Is there a complete gap above band 2 of a hexagonal lattice with plane group p31m?

An atom in the infinite continuum has H = −∇² + V with

V = [cos x + cos y + cos(x − y)] + 0.8 [cos 2x + cos 2y + cos(2x − 2y)] − 0.4 [sin(3x − 2y) + sin(3x − y) − sin(2x − 3y) − sin(2x + y) − sin(x − 3y) − sin(x + 2y)].

The coordinates are the phases bᵢ·r of the cell's reciprocal basis, so ∇² = ∂x² + ∂x∂y + ∂y², with energies in units of ħ²b₁²/2m. Reciprocal vectors G = (h, j) have integer entries, and |G|² = h² + hj + j². Bound Δ = min E₃(k) − max E₂(k), over the whole Brillouin zone of the primitive cell.

Bounds are rounded outwards (lower ones down, upper ones up), and squared distances are rounded up. Percentages and bounds on Δ come from the printed numbers, unless marked “before rounding” or “by slope”.

Term by term V ≥ −(1×3 + 0.8×3 + 0.4×6) = −7.8, and subdividing the cell proves V ≥ v = −2.71. Treated as separate oscillators (uncertified), the wells give Δ ≈ 2.2.

well at (in units of π) | per primitive cell | V | curvatures κ | quanta √(2κ) | lowest level
(2/3, 4/3) | 2 | −2.70 | 3.15, 3.15 | 2.51, 2.51 | −0.19
(0.51, 0.51) | 3 | −1.41 | 2.43, 10.7 | 2.20, 4.63 | 2.01

Symmetry and time reversal leave 1/12 of the zone, a triangle with corners Γ = (0, 0), M = (1/2, 0) and K = (1/3, 1/3), where |k|² ≤ 1/3. Plane waves up to a cutoff give upper bounds. On the rest H(k) ≥ d(G) = (|G| − |k|max)² − 2.71. If every d exceeds 0.7, subtracting Σ V|G⟩⟨G|V/(d − 0.7) over them (Schur) gives a lower matrix, whose levels below 0.7 are lower bounds at every k. Where a coarse search puts the edges, the two matrices give:

G² up to | waves | least d | E₂ at Γ | E₃ at K
3 | 13 | (√4 − 0.577)² − 2.71 ≈ −0.7 | ≤ −0.399, no lower bound | ≤ 0.463, no lower bound
4 | 19 | (√7 − 0.577)² − 2.71 ≈ 1.6 | [−1.111, −0.468] | [−0.560, 0.387]
13 | 55 | (√16 − 0.577)² − 2.71 ≈ 9.0 | [−0.5564, −0.5545] | [0.2774, 0.2816]
27 | 97 | (√28 − 0.577)² − 2.71 ≈ 19.5 | [−0.555498, −0.555474] | [0.278801, 0.278881]

With 97 waves, the symmetry points and corners show that Δ ≤ 0.279 + 0.556 = 0.835:

k | levels for V = 0 | lower bands, roughly | E₂ | E₃
Γ | 0, 1 (×6) | −0.85 | [−0.556, −0.555] | [0.573, 0.574]
M | 1/4 (×2), 3/4 (×2) | −0.76 | [−0.670, −0.669] | [0.378, 0.380]
K | 1/3 (×3) | −0.72 | [−0.718, −0.717] | [0.278, 0.279]

In between, use that H(k) − |k|² is affine in k. Cut the domain into six cells and freeze the two lowest states of each centre. Their top Ritz value is at least E₂ and convex in k, so the corners prove E₂ ≤ −0.548:

corners | top Ritz value there
Γ, (1/8, 0), (1/24, 1/24) | −0.548, −0.560, −0.558
(1/24, 1/24), (1/8, 0), (1/12, 1/12) | −0.556, −0.564, −0.569
(1/12, 1/12), (1/4, 0), (1/6, 1/6) | −0.561, −0.589, −0.604
(1/8, 0), (1/4, 0), (1/12, 1/12) | −0.564, −0.589, −0.565
(1/6, 1/6), M, K | −0.585, −0.631, −0.681
(1/4, 0), M, (1/6, 1/6) | −0.589, −0.645, −0.590

For E₃, cut the domain afresh, and in each cell add to the lower matrix a large multiple of the projector on the centre's two lowest states. That has rank two, so the least eigenvalue μ is still at most E₃. For any point c, μ − |k − c|² is concave in k, so its least value at the corners bounds the whole cell. With rounded entries this gives E₃ ≥ 0.266:

corners | μ there | c | squared distance to c | least difference
Γ, M, (1/6, 1/6) | 0.494, 0.332, 0.374 | (0.41, 0) | 0.169, 0.009, 0.047 | 0.323
(1/6, 1/6), (1/3, 1/12), (1/4, 1/4) | 0.377, 0.354, 0.302 | (1/4, 1/4) | 0.021, 0.021, 0 | 0.302
(1/4, 1/4), (1/3, 1/12), K | 0.304, 0.348, 0.266 | K | 0.021, 0.063, 0 | 0.266
(1/3, 1/12), (5/12, 1/6), (1/3, 5/24) | 0.356, 0.305, 0.298 | (1/3, 5/24) | 0.016, 0.006, 0 | 0.298
(1/3, 1/12), M, (5/12, 1/6) | 0.357, 0.374, 0.303 | (5/12, 1/6) | 0.021, 0.021, 0 | 0.303
(1/3, 5/24), (5/12, 1/6), K | 0.298, 0.304, 0.272 | K | 0.016, 0.021, 0 | 0.272

Conversely, E₂ ≥ −0.555498 at Γ and E₃ ≤ 0.278881 at K, so Δ ≤ 0.834379. The slack is the distance to that, as a share of its size. Now bisect the worst cell repeatedly, each half keeping its parent's bound if that is better. Here the corner values and distances aren't rounded. For comparison, the last column uses only that √(E + 2.71) has slope at most 1 in k, with at least as many cells.

cells | max E₂ ≤ | min E₃ ≥ | Δ ≥ | slack | time | Δ ≥, by slope
1 + 1 | −0.384 | 0.221 | 0.605 | 27% | 26 ms | −1.218
6 + 6 | −0.548 | 0.266 | 0.814 | 2.4% | 0.2 s | −0.029
24 + 24 | −0.55547 | 0.27877 | 0.83424 | 0.017% | 0.8 s | 0.477

So 0.83424 ≤ Δ ≤ 0.834379, and the gap is complete. Before rounding, the cutoff's uncertainty in the two levels behind the upper bound makes up 81% of this interval. Discarding the cells whose bounds rule them out puts the maximum within 0.019 of Γ and the minimum within 0.016 of K, up to symmetry, so the gap is indirect. The oscillator estimate is about 2.6 times the gap.

The same proof at other depths gives:

V scaled by | max E₂ | min E₃ | Δ
0.25 | [0.639, 0.640] | [0.475, 0.476] | [−0.165, −0.163]
0.5 | [0.258, 0.259] | [0.475, 0.476] | [0.216, 0.218]
0.75 | [−0.141, −0.140] | [0.401, 0.402] | [0.541, 0.543]
1 | [−0.555498, −0.55547] | [0.27877, 0.278881] | [0.83424, 0.834379]

The gap opens between 0.25 and 0.5 times this depth.